Two atoms in a one-dimensional trap with a point barrier

Atoms A and B of masses 4 and 3 move on a continuous line, each in a harmonic trap with ħ = ω = 1, at whose centre sits a fixed point barrier C. Pairs repel by gδ(x − x′), with g(AB) = 10, g(AC) = 3 and g(BC) = 3. E is the lowest level of odd parity.

Bounds are rounded outwards (lower ones down, upper ones up). Gaps come from the printed numbers.

In mass-scaled coordinates this is a plane oscillator, where a pair of reduced mass μ makes a δ line of strength γ = g√μ: 10√(12/7) = 13.093 for AB, 3√4 = 6.0000 for AC and 3√3 = 5.1962 for BC. Each ordering fills a wedge of angle φ, with cos²φ = (12/7) × 4/4² = 3/7 (49.11°) for BAC, cos²φ = (12/7) × 3/3² = 4/7 (40.89°) for ABC and φ = 90° for ACB. Free levels are 2, 2, 4, 4, 4, 4, 6, 6, …, and hard cores on all three pairs give 1 + 180°/90.00° in ACB, so 2 ≤ E ≤ 3.

In the free states with (1, 0) and (0, 1) quanta along and across AB, √π V = 13.093 × [[1, 0], [0, 0]] + 6.0000 × [[3/7, 0.4949], [0.4949, 4/7]] + 5.1962 × [[4/7, −0.4949], [−0.4949, 3/7]] ≈ [[18.634, 0.398], [0.398, 5.656]], with eigenvalues 5.644 and 18.646, so first order estimates 2 + 5.644/√π = 5.184, beyond even the hard-core value.

Weinstein weakens each line by letting it act on only n Hermite modes. With G their free resolvent, each negative eigenvalue of 1/γ + G(ε) is a level lifted above ε. Take ε = 2.81 and the mode x exp(−x²/2), which leaves 1.31 for the motion across. On one line G = Γ(−0.405)/2Γ(0.095) = −0.18462. Between lines whose directions differ by θ, √π G = Σⱼ C(2j, j) 4⁻ʲ cos²ʲ⁻¹θ (cos²θ − 2j sin²θ)/(2j + 2 − ε):
AB and AC, θ = 49.11°: √(3/7) × [−1/0.81 − (5/14)/1.19 − (117/392)/3.19 − (135/784)/5.19 − 0.0892/7.19 + …], so the whole series gives G = −0.62114
AB and BC, θ = 40.89°: √(4/7) × [−1/0.81 − (1/7)/1.19 − (12/49)/3.19 − (10/49)/5.19 − (50/343)/7.19 + …], so G = −0.64560
AC and BC, θ = 180° − 90.00°: G = 0 at a right angle.
On AB, AC and BC, 1/γ + G = [[0.07638 − 0.18462, −0.62114, −0.64560], [−0.62114, 0.16667 − 0.18462, 0], [−0.64560, 0, 0.19245 − 0.18462]], with eigenvalues −0.954, −0.0056 and 0.841. Of two free levels under 2.81, none can stay, so E ≥ 2.81. At 2.86, [[−0.056, −0.600, −0.618], [−0.600, 0.035, 0], [−0.618, 0, 0.061]] lifts one of two, too few.

Rayleigh–Ritz with polynomials in each wedge's polar coordinates gives upper bounds. Gaps are relative to the shift from 2, about 0.815.
n | trial functions | lower | upper | gap | time
1 | hard cores | 2.81 | 3.00 | 23% | 0.13 s
2 | 18 | 2.8151 | 2.8223 | 0.88% | 0.14 s
4 | 60 | 2.815154 | 2.815167 | 0.0016% | 0.17 s
8 | 126 | 2.8151582 | 2.8151601 | 0.00023% | 0.26 s
16 | 270 | 2.81515946 | 2.81515996 | 6.1×10⁻⁵% | 0.60 s
So 2.81515946 ≤ E ≤ 2.81515996. Eight modes give 2.802 without AB (whose trial ⟨V⟩ is 3×10⁻⁵), 2.225 without AC (whose trial ⟨V⟩ is 0.080) and 2.303 without BC (whose trial ⟨V⟩ is 0.084).

The same methods enclose the other low levels of this symmetry.
level | free | bounds (lower at n = 8) | all cores hard
second | 2 | [4.306822, 4.306861] | 1 + 180°/49.11° ≈ 4.665 in BAC
third | 4 | [4.733097, 4.733102] | 3 + 180°/90.00° ≈ 5.000 in ACB
fourth | 4 | [4.791507, 4.791511] | 1 + 360°/90.00° ≈ 5.000 in ACB
fifth | 4 | [5.097766, 5.097768] | 1 + 180°/40.89° ≈ 5.402 in ABC
sixth | 4 | [6.24312, 6.24336] | 3 + 180°/49.11° ≈ 6.665 in BAC

Scaling all couplings:
g(AB), g(AC), g(BC) | lower at n = 16 | upper
1, 0.3, 0.3 | 2.2568882 | 2.2568883
5, 1.5, 1.5 | 2.6719166 | 2.6719170
20, 6, 6 | 2.9026998 | 2.9027003
100, 30, 30 | 2.9798791 | 2.9798793